Jaynes–Cummings–Hubbard model on the Cairo pentagonal lattice at filling 1/2

Each site of the infinite Cairo pentagonal lattice holds any number of photons a, and one two-level atom with lowering operator σ, so that n = a†a + σ†σ counts excitations. An A site (1/3 of all) has 4 AB bonds, and a B site has 2 AB bonds and 1 BB bond.
H = −Σ_AB K_ij − Σ_BB K_ij + Σ u_i, with K_ij = a_i†a_j + h.c. and u = −30σ†σ − 30(a†σ + σ†a).
Bound e, the lowest energy per site at mean density ⟨n⟩ = 1/2.

Bounds and percentage ranges are rounded outwards (lower ends down, upper ends up), and the tail's coefficients down. Gaps and other percentages come from the printed numbers.

Anderson's bound writes H as a sum of overlapping cluster Hamiltonians h, each at least its lowest level. A chemical potential handles the density: replacing u by v = u + 49n shifts e by 24.5. Each h conserves N = Σ n, so small N can be diagonalized (levels at or near the minimum are rounded down, to certified floors). For the tail of large N, h is bounded by a sum of one-site floors, since ±K_ij ≤ n_i + n_j, and a tangent to the lower polariton, −15 − √(225 + 900n), gives u ≥ −10609/292 − (900/73)n.
An AB bond, from A to B, has h = −K₁₂ + ¼v₁ + (1/3)v₂. For N = 0…2 the lowest levels are 0, −0.1538, 0.202. For whole n the floor is 8.1678n − 9.0831 ≥ 8n − 9.0831 on A and 11.223n − 12.111 ≥ 8n − 12.111 on B, so h ≥ 8N − 21.1941, which is at least 2.8059 from N = 3 on.
A BB bond has h = −K₁₂ + (1/3)(v₁ + v₂). For N = 0…2 the lowest levels are 0, −0.1326, 0.249. For whole n the floor is 11.223n − 12.111 ≥ 10n − 12.111 on each end, so h ≥ 10N − 24.222, which is at least 5.778 from N = 3 on.
So e ≥ −24.5 + 4/3 × (−0.1538) + 1/3 × (−0.1326) ≥ −24.750.

Trial states bound e from above. The best Gutzwiller product of one-site states that was found has probabilities P(0), P(1), … ≈ 0.496, 0.503, 0.001, <0.001, … with |⟨a⟩| = 0.29 and |⟨σ⟩| = 0.43 on A, and 0.503, 0.497, <0.001, … with |⟨a⟩| = 0.28 and |⟨σ⟩| = 0.43 on B. From its unrounded amplitudes, on-site energy −24.25 and hopping −0.269 give e ≤ −24.519. Products of clusters of 2 sites, holding 1/4 of the AB bonds and 1/2 of the BB bonds, give −24.527. Those of 4 sites, holding 3/8 of the AB bonds and 3/4 of the BB bonds, give −24.531.

In the table, a cluster's bonds first have equal weights within a class, each with its share of its ends. Then each u, n and bond gets its own weight. The chemical potential is optimized for every entry. Sectors up to the listed N (lower for a row's smaller clusters) are certified one by one, on symmetric states, which hold the lowest level by Perron–Frobenius. A star is all the bonds at one site. A double star is a bond and every bond that touches it. An asterisk means that the tail's floor is reached, so a higher N could do better. Gaps from the reweighted bounds to −24.531 are relative to T = 0.282, the size of the hopping energy in the cluster product.
clusters | sites | N ≤ | states in the largest sector | e ≥ (equal) | e ≥ (reweighted) | gap | seconds
bonds | 2, 2 | 18 | 72 | −24.749 | −24.749 | 77% | 0.2
pairs of adjacent bonds of one class + BB bonds | 3, 3, 2 | 5 | 56 | −24.648 | −24.647 | 41% | 0.3
stars | 5, 4 | 11 | 1376 | −24.593 | −24.592 | 22% | 2
pentagons | 5 | 8 | 2978 | −24.592 | −24.592 | 22% | 0.5
double stars | 7, 6 | 12 | 139453 | −28.595* | −24.575 | 16% | 39

For the double stars, leaving the weights of n, of u or of the bonds unoptimized gives −25.158, −24.815 or −24.584. With all weights free, also making equivalent sites agree on every P(n) up to n = 4 adds nothing visible. Thus −24.575 ≤ e ≤ −24.531, and the Gutzwiller bound is too high by 4.2% to 20% of T.

With the hopping scaled by s, using reweighted pentagons:
s | e ≥ | Gutzwiller e ≤
1/4 | −24.347 | −24.329
1/2 | −24.426 | −24.390
3/4 | −24.507 | −24.453
5/4 | −24.680 | −24.588
3/2 | −24.771 | −24.660
2 | −24.962 | −24.812
As e is concave in s, the true hopping energy at s = 1 is at least (−24.962 + 24.531)/1 = −0.431 and at most (−24.531 + 24.347)/0.75 < −0.245.